Cutting a C₁₃H₁₃ radical with one hexagon into fragments: lower bounds in the Hubbard model

The molecule is C₁₃H₁₃, with the SMILES [CH2]C(=C)c1ccc(C=CC=C)cc1. Its 13 carbons, numbered in that order, have one π orbital each, and the 13 bonds are 1–2–3, 4–5–…–11, 12–13, 2–4, 4–13 and 7–12. The Hamiltonian is H = −t Σ hᵢⱼ + U Σ nᵢ↑nᵢ↓, where hᵢⱼ = Σσ (c†ᵢσ cⱼσ + h.c.) hops along a bond. Here t = 1 and U = 2, so energies are in units of t.

We bound E₀, the lowest energy of this finite lattice model with 13 π electrons, using interacting pieces of at most six atoms.

Bounds are rounded outwards (lower ones down, upper ones up), unless marked “about”. Gaps and percentages come from the printed numbers.

From above, the best determinant found gives −10.007 and a matrix-product state of bond dimension 200 gives E₀ ≤ −10.854, with a hopping energy of −15.2. For a lower bound, put xᵢ = nᵢ − 1 and qᵢ = xᵢ²/2. Since Σxᵢ = 0, the on-site terms equal 2Σqᵢ. If H is cut into pieces, E₀ is at least the sum of their lowest eigenvalues, each taken over all electron numbers N and spins S (Anderson's bound).

Start with the bonds. Each term is shared equally among those of the 13 pieces that contain it. Like pieces share a row.

piece | how many | N, S | energy ≥
−h₁₂ + 2q₁ + (2/3)q₂ | 2 | 2, 0 | −1.44152
−h₂₄ + (2/3)(q₂ + q₄) | 1 | 2, 0 | −1.69426
−h₄₅ + (2/3)q₄ + q₅ | 5 | 2, 0 | −1.62628
−h₅₆ + q₅ + q₆ | 4 | 2, 0 | −1.56156
−h₁₀,₁₁ + q₁₀ + 2q₁₁ | 1 | 2, 0 | −1.38601

So E₀ ≥ −2×1.44152 − 1.69426 − 5×1.62628 − 4×1.56156 − 1.38601 = −20.34095. The pieces' ground states disagree: ⟨q₂⟩ is 0.171 in {1, 2} but 0.209 in {2, 4} (the symmetry-averaged trial state has 0.184). Moving a little of a term to the piece where it contributes the higher energy raises the sum.

The next table tunes the shares, then adds a free-electron piece that spans the whole graph (its minimum is −Σ|one-electron levels|), and then lets overlapping pieces trade terms Sᵢ·Sⱼ, xᵢxⱼ and longer hops that cancel in the sum. A piece that lies inside a larger one is dropped. A linking piece is a bond that those rings miss, with its neighbours if that makes at most six.

pieces | how many | atoms in each | equal | tuned | free piece | trades | gap/hopping energy | seconds
bonds | 13 | 2 | −20.341 | −20.301 | −14.356 | −14.356 | 23% | 1.3
stars (an atom and its neighbours) | 10 | 3–4 | −12.848 | −11.910 | −11.891 | −11.875 | 6.7% | 2.0
connected triples | 16 | 3 | −14.072 | −13.223 | −12.531 | −12.505 | 11% | 2.9
hexagons with linking pieces | 5 | 4–6 | −12.447 | −11.576 | −11.566 | −11.303 | 3.0% | 10
connected sets of four | 21 | 4 | −14.223 | −11.807 | −11.787 | −11.413 | 3.7% | 5.8
bonds with all their neighbours | 10 | 4–6 | −13.058 | −11.729 | −11.707 | −11.233 | 2.5% | 7.6

For the bonds with all their neighbours, the three steps remove 60%, 1% and 22% of the equal shares' gap. Without the free piece, the tuned bonds do worse than simply dropping U, which gives about −16.13.

Here is a whole certificate on the hexagons with linking pieces, with the shares from the column “tuned” rounded. A piece's slack is its mean in the trial state less its bound.

piece | copies | N, S | energy ≥ | slack
−(h₁₂ + h₂₃ + h₂₄) − 0.3(h₄₅ + h₄,₁₃) + 2(q₁ + q₂ + q₃) + 1.1q₄ | 1 | tie, 5 to 7 electrons | −2.930 | 0.116
−0.7(h₄₅ + h₄,₁₃) − (h₅₆ + h₁₂,₁₃) − 0.4(h₆₇ + h₇,₁₂) + 0.9q₄ + 2(q₅ + q₆ + q₁₂ + q₁₃) + 0.2q₇ | 1 | 6, 0 | −3.770 | 0.261
−0.6(h₆₇ + h₇,₁₂) − 0.9h₇₈ − 0.5h₈₉ + 1.9(q₇ + q₈) + 0.2q₉ | 1 | tie, 4 to 6 electrons | −2.375 | 0.239
−0.1(h₇₈ + h₉,₁₀) − 0.3h₈₉ − 0.1q₇ + 0.5(q₈ + q₉) + 0.1q₁₀ | 1 | 4, 0 | −0.509 | 0.056
−0.2h₈₉ − 0.9h₉,₁₀ − h₁₀,₁₁ − 0.4q₈ + 1.3q₉ + 1.9q₁₀ + 2q₁₁ | 1 | 3, 1/2 or 5, 1/2 | −2.030 | 0.087

So E₀ ≥ −2.930 − 3.770 − 2.375 − 0.509 − 2.030 = −11.614. The slacks add up to 0.759, which is this certificate's gap up to rounding, and 34% of that lies in the piece on {4, 5, 6, 7, 12, 13}. The best entry in the table of all the cuts gives −11.233 ≤ E₀ ≤ −10.854.